Effective mass along ∇x from the ground state's density, in a simple cubic lattice with space group P4̄3m

In the infinite continuum, H = −∇² + (∇²√ρ)/√ρ has ground state √ρ, where

ρ = 1 − 0.08 C₁ + 0.08 C₂ + 0.3 C₃
C₁ = cos x + cos y + cos z
C₂ = cos(x + y) + cos(x − y) + cyclic
C₃ = sin 2x sin y sin z + cyclic

For small k along ∇x the lowest band is φ|k|². Bound φ = m/m*, which is also a mean-field condensate's superfluid fraction at this density. “+ cyclic” adds the two images, under x → y → z → x, of all the terms before it in its sum.

Bounds are rounded outwards (lower ones down, upper ones up). Percentages come from the printed numbers.

For periodic u, the state √ρ exp(iκ(x + u)) has energy κ²J, where J = ⟨ρ|∇(x + u)|²⟩ is a mean over the cell. The best u is exact to order κ², so φ = min J. Subdividing the cell proves 0.41 ≤ ρ ≤ 1.88, so φ ≥ 0.41. By Cauchy–Schwarz, any conserved current also gives a lower bound. A uniform one gives φ ≥ 1/⟨1/ρ⟩ ≥ 0.94, and straight streamlines (Leggett) the mean of each line's harmonic mean, φ ≥ 0.95. At fixed x, ρ averages to 1 − 0.08 cos x, so the best u(x) gives the harmonic mean of that, φ ≤ 0.997.

Any u has a residual r = ∇·ρ∇(x + u), and correcting it would lower J by exactly ⟨r (−∇·ρ∇)⁻¹ r⟩. Replacing ρ there by its extremes puts the minimum between J − R/0.41 and J − R/1.88, where R = ⟨r (−∇²)⁻¹ r⟩. These 29 waves are needed, with −∇²f = tf:

wave | t | mean square
f₁ = sin x | 1 | 1/2
f₂ = sin x cos y + sin x cos z | 2 | 1/2
f₃ = cos 2x sin y sin z | 6 | 1/8
f₄ = cos x sin 2y sin z + cos x sin y sin 2z | 6 | 1/4
f₅ = sin y sin z | 2 | 1/4
f₆ = cos x sin y sin z | 3 | 1/8
f₇ = sin x cos y cos z | 3 | 1/8
f₈ = sin 2x | 4 | 1/2
f₉ = sin 2x cos y + sin 2x cos z | 5 | 1/2
f₁₀ = sin x cos 2y + sin x cos 2z | 5 | 1/2
f₁₁ = sin 2x cos y cos z | 6 | 1/8
f₁₂ = sin x cos 2y cos z + sin x cos y cos 2z | 6 | 1/4
f₁₃ = sin 2x cos 2y + sin 2x cos 2z | 8 | 1/2
f₁₄ = sin 2y sin 2z | 8 | 1/4
f₁₅ = cos 2x sin 2y sin z + cos 2x sin y sin 2z | 9 | 1/4
f₁₆ = sin 3x cos y + sin 3x cos z | 10 | 1/2
f₁₇ = sin x cos 3y + sin x cos 3z | 10 | 1/2
f₁₈ = sin 3y sin z + sin y sin 3z | 10 | 1/2
f₁₉ = cos 3x sin y sin z | 11 | 1/8
f₂₀ = cos 2x sin 2y sin 2z | 12 | 1/8
f₂₁ = cos 3x sin 2y sin z + cos 3x sin y sin 2z | 14 | 1/4
f₂₂ = sin 3x cos 2y cos z + sin 3x cos y cos 2z | 14 | 1/4
f₂₃ = cos 2x sin 3y sin z + cos 2x sin y sin 3z | 14 | 1/4
f₂₄ = sin x cos 3y cos 2z + sin x cos 2y cos 3z | 14 | 1/4
f₂₅ = sin 4x | 16 | 1/2
f₂₆ = sin 3x cos 3y + sin 3x cos 3z | 18 | 1/2
f₂₇ = sin 4x cos 2y + sin 4x cos 2z | 20 | 1/2
f₂₈ = sin 3x cos 3y cos 2z + sin 3x cos 2y cos 3z | 22 | 1/4
f₂₉ = sin 4x cos 2y cos 2z | 24 | 1/8

∇x·∇C₁ = −f₁, ∇x·∇C₂ = −2 f₂ and ∇x·∇C₃ = 2 f₃ + f₄. So u = 0 has r = 0.08 f₁ − 0.16 f₂ + 0.6 f₃ + 0.3 f₄ and R = 0.08²×(1/2)/1 + 0.16²×(1/2)/2 + 0.6²×(1/8)/6 + 0.3²×(1/4)/6 ≈ 0.02085, giving 0.949 ≤ φ ≤ 0.989, which gains nothing from below. Next vary u in f₂ and f₃.

−∇·(C₁∇f₂) = f₁ + 4 f₇ + (3/2) f₉ + (3/2) f₁₀
−∇·(C₂∇f₂) = f₂ + 2 f₈ + 6 f₁₁ + 3 f₁₂ + 2 f₁₃
−∇·(C₃∇f₂) = −(1/2) f₃ + (1/4) f₄ − (1/2) f₅ + f₁₄ + (3/4) f₁₈ − 2 f₂₀ − (5/4) f₂₁ − (5/4) f₂₃
−∇·(C₁∇f₃) = 2 f₆ + (7/2) f₁₅ + 4 f₁₉
−∇·(C₂∇f₃) = (5/2) f₄ + 4 f₂₀ + (9/2) f₂₁
−∇·(C₃∇f₃) = −(1/8) f₂ + (3/8) f₁₂ + (5/8) f₁₆ + (5/8) f₁₇ − (7/8) f₂₂ − (7/8) f₂₄ + f₂₅ − (9/8) f₂₆ − (5/4) f₂₇ + (11/8) f₂₈ + (3/2) f₂₉

With coefficients c₂ and c₃, J = 1 + 0.16 c₂ − 0.15 c₃ + 1.04 c₂² − 0.0375 c₂c₃ + 0.75 c₃². Near its minimum, u = −0.075 f₂ + 0.098 f₃ has J ≈ 0.9866 and
r = 0.074 f₁ − 0.000325 f₂ + 0.00075 f₃ + 0.286025 f₄ − 0.01125 f₅ + 0.01568 f₆ − 0.024 f₇ + 0.012 f₈ − 0.009 f₉ − 0.009 f₁₀ + 0.036 f₁₁ + 0.006975 f₁₂ + 0.012 f₁₃ + 0.0225 f₁₄ + 0.02744 f₁₅ − 0.018375 f₁₆ − 0.018375 f₁₇ + 0.016875 f₁₈ + 0.03136 f₁₉ − 0.07636 f₂₀ − 0.063405 f₂₁ + 0.025725 f₂₂ − 0.028125 f₂₃ + 0.025725 f₂₄ − 0.0294 f₂₅ + 0.033075 f₂₆ + 0.03675 f₂₇ − 0.040425 f₂₈ − 0.0441 f₂₉.
Then R ≈ 0.00666 (its largest parts being 51% from f₄, 41% from f₁ and 1.1% from f₂₁), so 0.970 ≤ φ ≤ 0.984. The best u has the symmetry of ∇x·∇ρ, and all such waves up to a cutoff give:

symmetrized waves in u | J ≤ | φ ≥ | φ ≤ | width/(1 − φ) | time
13 with t ≤ 6 | 0.9804 | 0.9786 | 0.9800 | 6.9% | 2 ms
29 with t ≤ 12 | 0.98003 | 0.97924 | 0.97986 | 3.1% | 1 ms
65 with t ≤ 21 | 0.97979 | 0.97954 | 0.97974 | 0.98% | 2 ms
148 with t ≤ 38 | 0.9796871 | 0.9796752 | 0.9796845 | 0.046% | 3 ms
326 with t ≤ 67 | 0.97968210 | 0.97968140 | 0.97968195 | 0.0027% | 8 ms

So 1.02073943 ≤ m*/m ≤ 1.02074001. Second order in ρ − 1 gives 1 − 0.02085, which is provably too low, by about 2.6% of 1 − φ.

Changing the modulation gives:

ρ | second order | certified φ
1 − 0.04 C₁ + 0.04 C₂ + 0.15 C₃ | 0.9948 | [0.9949, 0.9950]
1 + 0.04 C₁ − 0.04 C₂ − 0.15 C₃ | 0.9948 | [0.9945, 0.9946]
1 + 0.08 C₂ + 0.3 C₃ | 0.9824 | [0.9827, 0.9828]
1 − 0.08 C₁ + 0.3 C₃ | 0.9856 | [0.9848, 0.9849]
1 − 0.08 C₁ + 0.08 C₂ | 0.9904 | [0.9909, 0.9910]